Temple's bound with a proved gap for a 12-site piece of the triangular lattice in the Hubbard model

The sites, with one orbital each, lie on a triangular grid:

 1           2
   3   4   5   6
 7   8   9  10
  11  12

The 21 nearest-neighbour bonds are 3–4–5–6, 7–8–9–10, 11–12, 1–3, 2–5, 2–6, 3–7, 3–8, 4–8, 4–9, 5–9, 5–10, 6–10, 7–11, 8–11, 8–12 and 9–12. The Hamiltonian is H = −t Σ hᵢⱼ + U Σ nᵢ↑nᵢ↓, where hᵢⱼ = Σσ (c†ᵢσ cⱼσ + h.c.) hops along a bond. Here t = −1 and U = 3, so energies are in units of |t|.

With four electrons and total spin 0, this finite lattice model has 1,716 multiplets, with energies E₀ ≤ E₁ ≤ …. We bound E₀ from both sides, using only products of the Hamiltonian with vectors.

Bounds are rounded outwards: lower ones (including Temple's ρ) down, and upper ones (the mean energies) up. Differences and percentages come from the printed numbers.

Temple's inequality says that a state with mean energy m and variance σ² gives E₀ ≥ m − σ²/(ρ − m), provided that m < ρ ≤ E₁. It follows from ⟨(H − E₀)(H − ρ)⟩ ≥ 0. A Ritz value for E₁ is an upper bound, so it can't serve as ρ. But the repulsion is positive, so no level Eⱼ falls as U grows, and at U = 0 all are known. The one-electron levels are −2.2324, −2, −1.6143, −1.5231, −1, −0.8481, 0, 0.1486, 1, 1.3117, 2.7479 and 4.0097. Listing their occupations from the lowest up, the free singlets begin:

level | occupations | energy
E₀ | 22 | −8.4648
E₁ | 211 | −8.0791
E₂ | 2101 | −7.9879
E₃ | 121 | −7.8467
E₄ | 1201 | −7.7555
E₅ | 202 | −7.6934
E₆ | 2011 | −7.6022
E₇ | 2002 | −7.5110
E₈ | 21001 | −7.4648
E₉ | 112 | −7.4610
E₁₀–E₁₁ | 1111 | −7.3698

The free E₁ gives ρ = −8.080, but at U = 3 the best trial state has m = −7.681199, which is above it. So start from E₁₀ ≥ −7.370 and raise U in steps, with the start and the steps planned from the numerical low spectrum up to the final U. Eⱼ ≥ x means that at most j levels lie below x, so finding i of them in a window under x leaves at most j − i below the window, there and at all larger U. Residuals verify each value to 10⁻⁴ (0.07 s in all, without the planning).

U | known | eigenvalues found below that | conclusion
0.2 | E₁₀ ≥ −7.370 | −7.3805, −7.3907, −7.4215 | E₇ ≥ −7.422
0.55 | E₇ ≥ −7.422 | −7.4278, −7.4711, −7.4923 | E₄ ≥ −7.493
0.95 | E₄ ≥ −7.493 | −7.5003 | E₃ ≥ −7.501
1.4 | E₃ ≥ −7.501 | −7.5051 | E₂ ≥ −7.506
3 | E₂ ≥ −7.506 | −7.5342 | E₁ ≥ −7.535

So ρ = −7.535 is valid at U = 3, whereas such a chain from E₇ or E₈ is estimated to end near −7.66 or −7.65. The trial states are Lanczos vectors grown from the free ground singlet, which has Σ⟨nᵢ↑nᵢ↓⟩ = 0.0015 + 0.0021 + 0.0371 + 0.0895 + 0.0978 + 0.0028 + 0.0145 + 0.0940 + 0.1061 + 0.0091 + 0.0153 + 0.0075 = 0.4773, and so m ≈ −8.4648 + 3×0.4773. The tridiagonal matrix begins with −7.03, −0.50, 1.71, 3.50, 5.36 on its diagonal and 1.73, 3.79, 5.28, 5.84 beside it. Lehmann's bound is Temple's for the vector of the same Krylov space that makes it highest. Widths are shares of the 0.648 that m gains in all.

Lanczos steps | m ≥ E₀ | σ² | ρ − m | Temple | width | Lehmann | width
0 | −7.033 | 2.98 | −0.502 | no bound | – | no bound | –
1 | −7.461 | 0.835 | −0.074 | no bound | – | no bound | –
2 | −7.5735 | 0.409 | 0.0385 | −18.2 | 1640% | −16.2 | 1331%
3 | −7.62765 | 0.242 | 0.09265 | −10.24 | 403% | −9.21 | 244%
4 | −7.6556 | 0.104 | 0.1206 | −8.52 | 133% | −8.16 | 78%
6 | −7.6736 | 0.0238 | 0.1386 | −7.85 | 27% | −7.764 | 14%
8 | −7.678 | 0.00652 | 0.143 | −7.724 | 7.1% | −7.701 | 3.5%
10 | −7.6800 | 0.00219 | 0.1450 | −7.696 | 2.5% | −7.6865 | 1.0%
12 | −7.68068 | 0.00115 | 0.14568 | −7.6886 | 1.2% | −7.6832 | 0.39%
15 | −7.68101 | 0.000300 | 0.14601 | −7.6831 | 0.32% | −7.68164 | 0.097%
20 | −7.681145 | 0.000061 | 0.146145 | −7.68157 | 0.066% | −7.681234 | 0.014%
25 | −7.681186 | 0.000027 | 0.146186 | −7.68138 | 0.030% | −7.681204 | 0.0028%
30 | −7.681199 | 0.0000043 | 0.146199 | −7.681229 | 0.0046% | −7.681201 | 0.00031%

Taking E₀ ≈ −7.681199, after six steps the upper bound is off by 0.0076 and Temple's by 0.17. The inequality allows the admixed states to sit at ρ, 0.146 above E₀, while their typical excitation energy σ²/(m − E₀) is 0.0238/0.0076 ≈ 3.1. Temple's last bound is −7.681229, and Lehmann's best gives −7.681201 ≤ E₀ ≤ −7.681199. This singlet is nondegenerate, with the next at least 0.146199 higher.